Choosing N-representability conditions beyond P, Q and G: 7 electrons in 6 orbitals of the radical [C]#CC=CN with its C4–H7 bond stretched to 2.00 Å

The radical C₄H₄N (SMILES [C]#CC=CN, with its heavy atoms numbered from the left), with its C4–H7 bond stretched from 1.08 to 2.00 Å. Bond lengths in Å: C1–C2 1.23; C2–C3 1.40; C3–C4 1.36; C4–N 1.35. We keep 7 electrons in 6 localized ROHF/6-31G orbitals of the doublet, and freeze the other 28. Filled in the mean field: 1 = σ(C4–H7), 2 = π(C4–N), 3 = π(C2–C3–C4). Half filled: 4 = p(C1) + p(C2) − p(C4). Empty: 5 = π*(C3–C4), 6 = σ*(C4–H7).

H = Σ h_pq E_pq + ½ Σ (pq|rs)(E_pq E_rs − δ_qr E_ps), where E_pq = a_p†a_q + b_p†b_q, and a and b annihilate up and down electrons. Our bounds are for this finite model, defined by these rounded integrals, with h_pq = h_qp, (pq|rs) = (qp|rs) = (rs|pq) and all others zero. Repulsion integrals under 8 were replaced by their mean field. All energies are in millihartree.
h11 = −2153, h22 = −2268, h33 = −2087, h44 = −1667, h55 = −1956, h66 = −1938, h12 = 4, h13 = −8, h14 = 2, h16 = −338, h23 = −147, h24 = −22, h25 = 73, h26 = −10, h34 = 186, h35 = 99, h45 = −177, h46 = 18, h56 = −3
(11|11) = 484, (11|22) = 257, (11|33) = 244, (11|44) = 183, (11|55) = 331, (11|66) = 485, (22|22) = 573, (22|33) = 241, (22|44) = 219, (22|55) = 343, (22|66) = 268, (33|33) = 403, (33|44) = 308, (33|55) = 386, (33|66) = 252, (44|44) = 359, (44|55) = 271, (44|66) = 189, (55|55) = 472, (55|66) = 346, (66|66) = 519
(15|15) = 19, (16|16) = 170, (23|23) = 13, (24|24) = 25, (25|25) = 56, (34|34) = 77, (35|35) = 87, (45|45) = 49, (56|56) = 17
(11|16) = 16, (11|23) = 31, (11|25) = −42, (11|34) = −63, (11|35) = −48, (11|45) = 56, (11|46) = −8, (22|16) = 71, (22|23) = 22, (22|24) = 71, (22|25) = 81, (22|26) = 10, (22|34) = −38, (22|35) = −43, (22|45) = 69, (33|16) = 68, (33|24) = −20, (33|25) = −40, (33|34) = −36, (33|35) = 50, (33|45) = −23, (44|16) = 44, (44|23) = −13, (44|24) = −27, (44|25) = −8, (44|34) = 51, (44|45) = −33, (55|16) = 116, (55|23) = 26, (55|25) = −48, (55|34) = −85, (55|45) = 39, (66|23) = 33, (66|25) = −42, (66|34) = −64, (66|35) = −52, (66|45) = 60, (66|46) = −8
(13|15) = −9, (13|56) = −8, (14|15) = 8, (15|36) = −8, (15|56) = 17, (16|23) = 16, (16|25) = −23, (16|34) = −26, (16|35) = −30, (16|45) = 29, (23|25) = −10, (23|34) = −18, (23|35) = −23, (23|45) = 22, (24|25) = 30, (24|34) = −11, (24|45) = 10, (25|34) = 22, (34|35) = −9, (34|45) = −29, (35|45) = −50, (36|56) = −8

How cheaply can we bound the energy E of the lowest doublet to within 1.5? The variational 2-RDM (two-electron reduced density matrix) lower bound, or bootstrap, is a semidefinite program. Its unknowns are the one- and two-body moments (expectation values), and it minimizes ⟨H⟩ under conditions that the true state meets. The moments that it finds, the minimizer, need not be those of any state. They can be taken real, and averaged over spin rotations. For an open shell, averaging over rotations makes the program smaller but the bound weaker. We start with the sum rules ⟨N⟩ = 7, ⟨E_pq N⟩ = 7⟨E_pq⟩ and ⟨S²⟩ = ¾, and with ⟨O†O⟩ ≥ 0 for every O that removes two electrons (the P condition), adds two (Q) or moves one (G). At each step we try further conditions, going on to larger ones, up to a limit, if none gains much. We shortlist them by their results, and from that list keep the cheapest that meets the target, or else the cheapest that gains at least half as much as the best.

For orbital 1, say, n1 = E11, m1 = 2 − n1, q1 = n1 − 1, S1 is its spin, and z1, s1 and d1 project on zero, single and double occupation. A configuration lists the number of electrons in each orbital. The upper bound comes from a trial state, here the lowest doublet eigenvector, at −9037.42. Its main configurations, with their weights rounded down, are 222100 89.2%, 022102 6.6%, 220120 1.0%, 221110 0.75%, 221020 0.38%, 222010 0.31%. Numbers are computed in floating point unless they are called proved. Proved bounds are rounded outwards. Unproved energies and gains can be off by 1 in their last digit, as we round them so that they add up. Working uses the printed numbers, an expectation value given without working uses the unrounded moments, and a 0 may be a small number rounded.

Step 1. P, Q and G give −9047.00, which leaves a gap of 9.58. We show a few of the moments, rounded, in units of 10⁻⁴. We mostly pick ones that differ a lot from the trial state's, or that a test below depends on.
moment | meaning | trial state | minimizer
z3 | π(C2–C3–C4) empty | 123 | 239
m3n5 | holes in π(C2–C3–C4) times electrons in π*(C3–C4) | 693 | 1058
m3q4 | holes in π(C2–C3–C4) times excess electrons in orbital 4 | 3 | 208
S1·S4 | spin correlation of σ(C4–H7) and orbital 4 | 4 | 134
S3·S4 | spin correlation of π(C2–C3–C4) and orbital 4 | −57 | −157
S4·S6 | spin correlation of orbital 4 and σ*(C4–H7) | −6 | 156
E61E53 | electrons from σ(C4–H7) to σ*(C4–H7) and from π(C2–C3–C4) to π*(C3–C4) | 624 | 1002
Against the trial state, the minimizer changes the terms of H that move no electrons by +14.5. Among the others, it saves most on moving two electrons from σ(C4–H7) and π(C2–C3–C4) to π*(C3–C4) and σ*(C4–H7) (−2.8), then a pair from π(C2–C3–C4) to π*(C3–C4) (−2.3), then an electron from orbital 4 to π*(C3–C4) (−2.3).

Erdahl's T1 condition is ⟨O†O + OO†⟩ ≥ 0 for any sum O of products of three annihilators. The three-body terms cancel. T2 is like T1, but for products of a creator followed by two annihilators. The negative eigenvalues of the whole T1 matrix, over spin orbitals, add up to −3003 in those units, with most weight on products of the orbitals 345 (15%), 146 (15%), 156 (11%) and 356 (9%). Those of T2 add up to −13301, led by 1†35 (4%), 5†45 (4%), 3†35 (4%) and 4†16 (4%).

To find the numbered tests, we scan thousands of simple inequalities at the minimizer, and pick a few that it breaks, favouring short ones with a large estimated gain. For contrast, we sometimes add one that it meets.

(1) An odd number of electrons in π(C4–N), π(C2–C3–C4), orbital 4 and π*(C3–C4) leaves a net spin. With Y = m2 + m3 − q4 − n5 and T = S2 + S3 + S4 + S5, Y + 2Tz is odd, so its square is at least 1, and averaging over rotations gives 3Y² + 4T² ≥ 3.
⟨Y²⟩ = ⟨1 + m2 + m3 + n5 + 2 z2 + 2 z3 − s4 + 2 d5 + 2 m2m3 − 2 m2q4 − 2 m2n5 − 2 m3q4 − 2 m3n5 + 2 q4n5⟩ = 10000 + 177 + 548 + 683 + 2(56) + 2(239) − 9785 + 2(290) + 2(146) − 2(111) − 2(285) − 2(208) − 2(1058) + 2(155) = 71
⟨T²⟩ = ⟨¾ s2 + ¾ s3 + ¾ s4 + ¾ s5 + 2 S2·S3 + 2 S2·S4 + 2 S2·S5 + 2 S3·S4 + 2 S3·S5 + 2 S4·S5⟩ = ¾(65) + ¾(69) + ¾(9785) + ¾(103) + 2(−5) + 2(2) + 2(−27) + 2(−157) + 2(−5) + 2(−126) = 6880.5
⟨3Y² + 4T² − 3⟩ = 3(71) + 4(6880.5) − 30000 = −2265, which is impossible. The trial state gives 155.

(2) The spin of orbital 4 can couple to π(C2–C3–C4) only while that holds one electron, and S3·S4 is −¾ in a singlet and ¼ in a triplet. So S3·S4 ≥ −¾ s3.
⟨¾ s3 + S3·S4⟩ = ¾(69) + (−157) ≈ −105, which is impossible. The trial state gives 80.

(3) Let T = S1 + S6, the spin of σ(C4–H7) and σ*(C4–H7), and R = S − T. They must couple to spin ½, so T·S = ½(S² + T² − R²) is 0 if T² = 0, and otherwise has these ranges: T² = ¾, −¼ to ¾; T² = 2, −½ to 1. So T² − T·S ≥ 0.
⟨T·R⟩ = ⟨S1·S2 + S1·S3 + S1·S4 + S1·S5 + S2·S6 + S3·S6 + S4·S6 + S5·S6⟩ = −8 + (−24) + 134 + 11 + 14 + 21 + 156 + (−38) = 266
With T·S = T² + T·R, ⟨T² − T·S⟩ = ⟨−T·R⟩ = −266, which is impossible. The trial state gives 35.

T2′ extends T2 by letting each of its two squares add its own single annihilators, on any of the same orbitals, to O. Braces limit O to some orbitals. Three sets in braces give the orbitals for each of O's three factors. Doublet or quartet limits O to that spin. We can ask that a few orbitals have a positive reduced density matrix, with only the electron numbers and spins that the other orbitals can complete. Its higher moments are new unknowns, shared with any other condition on those orbitals.
A condition's cost is its number of Lagrange multipliers: one for an equation or inequality, and r(r + 1)/2 for each spin block with r rows, which makes 2034 for P, Q and G. Its least eigenvalue is that of its matrix at the current minimizer, in the moments' units, with a row for each distinct product of operators. Its gain is the rise in the bound when we add it and solve again. A density matrix has a row for each allowed state. Higher moments are chosen to make the least eigenvalue as large as possible, even where kept conditions share them.
To search for good orbitals for a type of condition, we estimate the gains of many choices, solve with up to three of the most promising, and list the best. Other candidates may just take the orbitals of a numbered test. In all we solve with 15 conditions, and list 8.
condition | cost | least eigenvalue | gain
(3) alone | 1 | – | 0.35
(1) alone | 1 | – | 0.57
density matrix of {3,4} | 15 | −18 | 0.08
(3) for every choice of orbitals | 15 | – | 0.35
T1 on {3,4,5} | 37 | −111 | 1.04
density matrix of {3,4,5} | 104 | −14 | 2.12
doublet T2 on {2,3,4,6}†{1}{5,6} | 136 | −180 | 0.40
T2′ on {3,4,5}†{3,4}{3,4,5} | 510 | −161 | 1.79
We keep the density matrix of {3,4,5}, and the gap falls to 7.46.

Step 2.
moment | meaning | trial state | minimizer
z1 | σ(C4–H7) empty | 688 | 744
m3n6 | holes in π(C2–C3–C4) times electrons in σ*(C4–H7) | 98 | 429
S1·S6 | spin correlation of σ(C4–H7) and σ*(C4–H7) | −32 | −48
S4·S6 | spin correlation of orbital 4 and σ*(C4–H7) | −6 | 91
E61E54 | electrons from σ(C4–H7) to σ*(C4–H7) and from orbital 4 to π*(C3–C4) | −488 | −903

The negative eigenvalues of T1 add up to −2115, led by 356 (14%), 146 (10%), 144 (9%) and 136 (8%). Those of T2 add up to −10799, led by 1†35 (6%), 1†16 (4%), 5†16 (4%) and 5†15 (4%).

(4) An odd number of electrons in σ*(C4–H7) leaves a net spin. With Y = n6 − 1 and T = 2 S1 + S6, Y + 2Tz is odd, so 3Y² + 4T² ≥ 3.
⟨Y²⟩ = ⟨1 − n6 + 2 d6⟩ = 10000 − 1572 + 2(718) = 9864
⟨T²⟩ = ⟨3 s1 + ¾ s6 + 4 S1·S6⟩ = 3(48) + ¾(136) + 4(−48) = 54
⟨3Y² + 4T² − 3⟩ = 3(9864) + 4(54) − 30000 = −192, which is impossible. The trial state gives 306.

(5) W = 2 S1·S6 + S1·S3 vanishes unless σ(C4–H7) has an unpaired electron. If only orbital 6 has one too, W ≥ −3/2, and if only 3 has, W ≥ −¾. If both have, W is ¾ in the quartet and −¾ ± ½√3 in the doublets. So, rounding down, W ≥ −(13/8) s1.
⟨(13/8) s1 + 2 S1·S6 + S1·S3⟩ = (13/8)(48) + 2(−48) + (−41) = −59, which is impossible. The trial state gives 27.9. Mixing in 59/86.9 ≈ 68% of the trial state would repair it, so alone it can close at most that much of the gap.

(6) Let T = S1 + S3 + S4, the spin of σ(C4–H7), π(C2–C3–C4) and orbital 4, and X = s4 − s1 − s3. If just 4 is singly occupied, X = 1 and a spin is left over, so T² ≥ ¾. Otherwise X ≤ 0. So T² ≥ ¾X.
⟨T² − ¾X⟩ = ⟨(3/2) s1 + (3/2) s3 + 2 S1·S3 + 2 S1·S4 + 2 S3·S4⟩ = (3/2)(48) + (3/2)(179) + 2(−41) + 2(−32) + 2(−66) = 62.5, so it holds. The trial state gives 232.

We solve with 25 conditions, and list 12. From a long list like this one we also drop some at random, but never the best of all.
condition | cost | least eigenvalue | gain
(5) alone | 1 | – | 0.12
density matrix of {1,6} | 15 | −4.2 | 0.08
(4) for every choice of orbitals | 30 | – | 0.03
density matrix of {1,3,4} | 104 | −3.4 | 0.07
density matrix of {1,5,6} | 104 | −3.6 | 0.59
(5) for every choice of orbitals | 120 | – | 0.12
T1 on {1,3,5,6} | 220 | −65 | 0.70
T2′ on {1,3,5}†{1}{1,5,6} | 297 | −48 | 0.64
T2′ on {3,4,5}†{3,4}{3,4,5} | 510 | 1.1 | 0.00
density matrix of {1,4,5,6} | 846 | −4.8 | 2.53
T1 on {1,3,4,5,6} | 875 | −140 | 1.72
T2 on {1,3,4,5,6}†{1,6}{1,5,6} | 940 | −130 | 1.34
The last addition has cut the gain of T2′ on {3,4,5}†{3,4}{3,4,5} from 1.79 to 0.00. We keep the density matrix of {1,4,5,6}, and the gap falls to 4.93.

Step 3.
moment | meaning | trial state | minimizer
m3n6 | holes in π(C2–C3–C4) times electrons in σ*(C4–H7) | 98 | 293
n5n6 | electrons in π*(C3–C4) times electrons in σ*(C4–H7) | 125 | 322
E31E65 | electrons from σ(C4–H7) to π(C2–C3–C4) and from π*(C3–C4) to σ*(C4–H7) | 385 | 653
E51E63 | electrons from σ(C4–H7) to π*(C3–C4) and from π(C2–C3–C4) to σ*(C4–H7) | 361 | 905
E61E52 | electrons from σ(C4–H7) to σ*(C4–H7) and from π(C4–N) to π*(C3–C4) | 557 | 897

The negative eigenvalues of T1 add up to −932, led by 356 (16%), 136 (13%), 146 (9%) and 345 (7%). Those of T2 add up to −5506, led by 3†25 (5%), 1†16 (4%), 6†16 (3%) and 3†35 (3%).

(7) This tests the amplitude for moving two electrons from σ(C4–H7) and π*(C3–C4) to π(C2–C3–C4) and σ*(C4–H7) with the T2 operators u = E56a1, v = E51a6 and w = E31a1, writing (u,v) for ⟨u†v + vu†⟩.
(u,u) = ⟨n6 + ½ m1n5 − ½ m1n6 − ½ n5n6 − 2 S5·S6⟩ = 1553 + ½(215) − ½(2911) − ½(322) − 2(−15) = 74
(v,v) = ⟨n6 + ½ m1n5 − ½ m1n6 − ½ n5n6 − 2 S1·S5⟩ = 1553 + ½(215) − ½(2911) − ½(322) − 2(8) = 28
(w,w) = ⟨½ m3 + z1 − ½ m1m3⟩ = ½(494) + 711 − ½(201) = 857.5
(u,v) = ⟨−½ n6 − ¼ m1n5 + ¼ m1n6 + ¼ n5n6 + S1·S5 − S1·S6 + S5·S6⟩ = −½(1553) − ¼(215) + ¼(2911) + ¼(322) + 8 − (−45) + (−15) = 16
(u,w) = ⟨½ E31E65⟩ = ½(653) = 326.5
(v,w) = ⟨−½ E31E65 − ½ E61E35⟩ = −½(653) − ½(−301) = −176
For O = 4u − 3v − 2w, (O,O) = 16(74) + 9(28) + 4(857.5) − 24(16) − 16(326.5) + 12(−176) = −2854, which is impossible. The trial state gives 1128.

Three-positivity is ⟨O†O⟩ ≥ 0 for every O with terms of degree one and three, with the three-body moments as new unknowns.
We solve with 15 conditions, and list 7.
condition | cost | least eigenvalue | gain
T2 on {3,5}†{1}{1,6} | 24 | −39 | 0.30
doublet T2 on {2,3,4,5}†{1,6}{1,6} | 136 | −62 | 0.45
density matrix of {2,3,4,5} | 846 | −1.7 | 2.18
density matrix of {1,3,5,6} | 846 | −1.7 | 1.05
T1 on {1,2,3,4,5} | 875 | −41 | 0.90
T2′ on {1,3,5,6}†{1,6}{1,3,6} | 898 | −50 | 0.48
three-positivity on {2,3,5} | 1094 | −37 | 0.44
We keep the density matrix of {2,3,4,5}, and the gap falls to 2.75.

Step 4.
moment | meaning | trial state | minimizer
m3n6 | holes in π(C2–C3–C4) times electrons in σ*(C4–H7) | 98 | 216
n5n6 | electrons in π*(C3–C4) times electrons in σ*(C4–H7) | 125 | 249
E31E65 | electrons from σ(C4–H7) to π(C2–C3–C4) and from π*(C3–C4) to σ*(C4–H7) | 385 | 573
E51E63 | electrons from σ(C4–H7) to π*(C3–C4) and from π(C2–C3–C4) to σ*(C4–H7) | 361 | 799
E61E43 | electrons from σ(C4–H7) to σ*(C4–H7) and from π(C2–C3–C4) to orbital 4 | 410 | 702
Against the trial state, the minimizer changes the terms of H that move no electrons by +5.73. Among the others, it saves most on moving two electrons from σ(C4–H7) and π(C2–C3–C4) to orbital 4 and σ*(C4–H7) (−1.52), then two electrons from σ(C4–H7) and π(C2–C3–C4) to π*(C3–C4) and σ*(C4–H7) (−1.06), then a pair from π(C2–C3–C4) to π*(C3–C4) (−1.06).

The negative eigenvalues of T1 add up to −591, led by 156 (19%), 356 (16%), 136 (15%) and 146 (10%). Those of T2 add up to −2860, led by 6†16 (7%), 1†16 (7%), 3†16 (5%) and 1†15 (5%).

(8) This tests the amplitude for moving two electrons from σ(C4–H7) and π*(C3–C4) to π(C2–C3–C4) and σ*(C4–H7) with the T2 operators u = E51a6, v = E56a1, w = E31a1 and x = E21a6.
(u,u) = ⟨n6 + ½ m1n5 − ½ m1n6 − ½ n5n6 − 2 S1·S5⟩ = 25
(v,v) = ⟨n6 + ½ m1n5 − ½ m1n6 − ½ n5n6 − 2 S5·S6⟩ = 85
(w,w) = ⟨½ m3 + z1 − ½ m1m3⟩ = 852
(x,x) = ⟨m1 − ½ m1m2 − ½ m1n6 + ½ m2n6 − 2 S1·S2⟩ = 37
(u,v) = ⟨−½ n6 − ¼ m1n5 + ¼ m1n6 + ¼ n5n6 + S1·S5 − S1·S6 + S5·S6⟩ = 9
(u,w) = ⟨−½ E31E65 − ½ E61E35⟩ = −159
(u,x) = ⟨−½ E52n6 + E51E12⟩ = −22
(v,w) = ⟨½ E31E65⟩ = 286
(v,x) = ⟨−½ E51E12 − ½ E62E56⟩ = 3
(w,x) = ⟨−½ E31E62 − ½ E61E32⟩ = −1
For O = 4u − 4v + 2w + x, (O,O) = 16(25) + 16(85) + 4(852) + 37 − 32(9) + 16(−159) + 8(−22) − 16(286) − 8(3) + 4(−1) = −2407, which is impossible. The trial state gives 1078.

We solve with 22 conditions, and list 12.
condition | cost | least eigenvalue | gain
(8) with any coefficients | 10 | −65 | 0.14
T2 on {2,3,5}†{1}{1,6} | 51 | −24 | 0.17
density matrix of {1,3,6} | 104 | −0.71 | 0.04
doublet T2 on {1,6}†{5,6}{1,3,5} | 253 | −40 | 0.26
density matrix of {1,3,5,6} | 846 | −1.6 | 0.73
T1 on {1,2,3,5,6} | 875 | −49 | 0.44
T2′ on {1,3,4,5}†{1,5,6}{1,5,6} | 1159 | −42 | 0.38
all of T1 | 2695 | −54 | 0.66
T2′ on {1,5,6}†{1,5,6}{1,2,3,6} | 2863 | −59 | 0.48
T2′ on {1,3,5,6} | 2928 | −70 | 0.51
T2′ on {1,2,3,4,5,6}†{1,3,6}{1,5,6} | 5322 | −79 | 0.75
T2 on {1,3,4,5,6}†{1,5,6}{1,2,3,6} | 6085 | −66 | 0.66
We keep the density matrix of {1,3,5,6}, and the gap falls to 2.02.

Step 5.
moment | meaning | trial state | minimizer
m1m2 | holes in σ(C4–H7) times holes in π(C4–N) | 22 | 76
m1n6 | holes in σ(C4–H7) times electrons in σ*(C4–H7) | 2812 | 2892
m2n6 | holes in π(C4–N) times electrons in σ*(C4–H7) | 22 | 82
n5n6 | electrons in π*(C3–C4) times electrons in σ*(C4–H7) | 125 | 199
E61E43 | electrons from σ(C4–H7) to σ*(C4–H7) and from π(C2–C3–C4) to orbital 4 | 410 | 671

The negative eigenvalues of T1 add up to −214, led by 126 (14%), 156 (13%), 256 (12%) and 356 (8%). Those of T2 add up to −1482, led by 6†16 (7%), 1†16 (6%), 1†26 (5%) and 2†26 (4%).

(9) This tests the amplitude for moving an electron from σ(C4–H7) to π(C4–N) with the T2′ operators u = E21a6, v = E26a1 and w = a2E26.
(u,u) = ⟨m1 − ½ m1m2 − ½ m1n6 + ½ m2n6 − 2 S1·S2⟩ = 28
(v,v) = ⟨m1 − ½ m1m2 − ½ m1n6 + ½ m2n6 − 2 S2·S6⟩ = 31
(w,w) = ⟨m2 − z2 − 2 S2·S6⟩ = 54
(u,v) = ⟨−½ m1 + ¼ m1m2 + ¼ m1n6 − ¼ m2n6 + S1·S2 − S1·S6 + S2·S6⟩ = 37
(u,w) = ⟨½ E21 + ½ m2E21 + ½ E61E26⟩ = −20
(v,w) = ⟨−E21 + ½ m2E21 + ½ E21n6⟩ = 29
For O = 2u − 2v + w, (O,O) = 4(28) + 4(31) + 54 − 8(37) + 4(−20) − 4(29) = −202, which is impossible. The trial state gives 267.

We solve with 13 conditions, and list 8.
condition | cost | least eigenvalue | gain
density matrix of {1,2,6} | 104 | −1.8 | 0.05
density matrix of {1,2,5,6} | 846 | −0.62 | 0.19
three-positivity on {1,2,6} | 1094 | −14 | 0.05
all of T1 | 2695 | −33 | 0.15
T2′ on {1,2,3,4,5,6}†{1,3,6}{1,5,6} | 5322 | −50 | 0.18
three-positivity on {1,2,5,6} | 5732 | −19 | 0.12
doublet T2 on {1,2,3,4,5,6}†{1,6}{1,2,3,4,5,6} | 7260 | −78 | 0.39
T2′ on {1,2,3,4,5,6}†{1,4,6}{1,2,3,5,6} | 16824 | −113 | 0.53
We keep T2′ on {1,2,3,4,5,6}†{1,4,6}{1,2,3,5,6}, and the gap falls to 1.49.

These five additions cost 19466, and meet the target. Leaving out each addition in turn would lose 0.00, 0.37, 1.19, 0.12 and 0.53. So the density matrix of {3,4,5}, the costliest that the target can spare, could now be dropped, which would save 104 and leave a gap of 1.49. For comparison, P, Q and G would leave 4.01 with all of T1 at a cost of 2695, or 0.67 with all of T2′ at a cost of 30201.

For the member of the multiplet with Sz = S, which S₊ annihilates, instead of the average over rotations, P, Q and G alone would cost 5772 and leave an energy gap of 4.73.

For the conditions that we kept, the Lagrange multipliers write H as a constant plus terms with nonnegative expectation values (a sum-of-squares certificate, too long to print). Rounding them and the trial state, checking in exact arithmetic and rounding the result outwards proves −9038.91 ≤ E ≤ −9037.41.
Evaluating the certificate in the trial state shows where the remaining gap is, rounded so as to add up: 0.02 in Q, 0.70 in G, 0.04 in the density matrix of {3,4,5}, 0.09 in the density matrix of {1,4,5,6}, 0.19 in the density matrix of {2,3,4,5}, 0.11 in the density matrix of {1,3,5,6} and 0.34 in T2′ on {1,2,3,4,5,6}†{1,4,6}{1,2,3,5,6}. The other condition has under 0.01.